Quantum free energy of a triangle of quartic wells at T = 1/2

With ħ and Boltzmann's constant 1, H = (p_x² + p_y² + p_z²)/2 + V on the whole of space, and V = −(1/2)x² + xy + xz − (1/2)y² + yz − (1/2)z² + x⁴ + y⁴ + z⁴. Bound F = −T ln Z, where Z = tr e^(−H/T).

Bounds are rounded outwards (lower ones down, upper ones up), and the gaps between them come from the printed numbers, unless stated otherwise.

Take a Gaussian state centred at 0 with covariances [13/40, −1/20, −1/20; −1/20, 13/40, −1/20; −1/20, −1/20, 13/40] in position and [15/16, 1/8, 1/8; 1/8, 15/16, 1/8; 1/8, 1/8, 15/16] in momentum. By Wick, ⟨x⁴⟩ = 507/1600, ⟨y⁴⟩ = 507/1600, ⟨z⁴⟩ = 507/1600, ⟨x²⟩ = 13/40, ⟨xy⟩ = −1/20, ⟨xz⟩ = −1/20, ⟨y²⟩ = 13/40, ⟨yz⟩ = −1/20 and ⟨z²⟩ = 13/40, so ⟨H⟩ = 45/32 + 507/1600 + 507/1600 + 507/1600 − 13/80 − 1/20 − 1/20 − 13/80 − 1/20 − 13/80 = 2751/1600. The covariances' product has eigenvalues (n + ½)² = 171/640, 39/128, 39/128, and those Bose occupations give the entropy S = Σ[(n + 1)ln(n + 1) − n ln n] ≈ 0.5001. Any state has ⟨H⟩ − TS ≥ F (Gibbs–Bogoliubov), so F ≤ 1.4694.

Oscillator states |n,m,l⟩ of frequencies 5/3, 5/3 and 5/3 have ⟨H⟩ = (27/50)n² + (27/50)m² + (27/50)l² + (161/150)n + (161/150)m + (161/150)l + 161/100, whose lowest values are 1.610, 3.223, 3.223, 3.223, 4.837, 4.837, 4.837. By Peierls's inequality their Boltzmann factors sum to at most Z, so all those with n, m, l ≤ 9 together give F ≤ 1.5514.

From below, V = (5/6)x² + xy + xz + (5/6)y² + yz + (5/6)z² − 4/3 + P with P = (x² − 2/3)² + (y² − 2/3)² + (z² − 2/3)² ≥ 0. Dropping P lowers every level, and leaves a harmonic well with floor −4/3, Hessian [5/3, 1, 1; 1, 5/3, 1; 1, 1, 5/3] and ω² = 2/3, 2/3, 11/3. The floor plus Σ T ln(2 sinh(ω/2T)), about −1.33333 + 0.29958 + 0.29958 + 0.94645, gives F ≥ 0.2122.

Another split, picked for its gap in a larger basis, is V = (7/2)x² + xy + xz + (7/2)y² + yz + (7/2)z² − 12 + P with P = (x² − 2)² + (y² − 2)² + (z² − 2)². Now keep P, and let Π project on the harmonic well's states of few quanta. The levels of ΠHΠ bound F from above. Replacing P by the smaller PΠ(ΠPΠ)⁻¹ΠP (Bazley–Fox) bounds it from below, and changes only finitely many harmonic levels, so the rest sum exactly. Gaps are relative to the estimated mean energy above V's minimum, Δ ≈ 2.31.
quanta | states | F ≥ | F ≤ | gap/Δ | time
1 | 4 | −3.861 | 1.903 | 250% | <0.01 s
2 | 10 | −1.662 | 1.469 | 136% | 0.01 s
3 | 20 | 0.416 | 1.412 | 43% | 0.01 s
4 | 35 | 1.294 | 1.372 | 3.4% | 0.02 s
6 | 84 | 1.3533 | 1.3577 | 0.19% | 0.07 s
8 | 165 | 1.35525 | 1.35573 | 0.021% | 0.2 s
11 | 364 | 1.355435 | 1.355462 | 0.0012% | 1 s
14 | 680 | 1.3554445 | 1.3554458 | 5.6×10⁻⁵% | 4 s
With 84 states the first levels lie in [1.452, 1.454], [2.63, 2.66], [2.63, 2.66], [3.53, 3.55], [4.01, 4.04], [4.01, 4.04], [4.39, 4.43]. With the first split, 84 states would leave an unrounded gap of 4.6% of Δ. That split's harmonic bound beats the first row's lower bound.

These are the bounds on F over a range of temperatures, with each simple method's parameters chosen anew.
T | harmonic: F ≥ | 680 states | Gaussian: F ≤ | Peierls: F ≤
1 | −0.751 | [0.725, 0.726] | 0.939 | 1.010
1/2 | 0.212 | [1.355, 1.356] | 1.470 | 1.552
1/4 | 0.440 | [1.448, 1.449] | 1.537 | 1.609
1/8 | 0.472 | [1.452, 1.453] | 1.537 | 1.610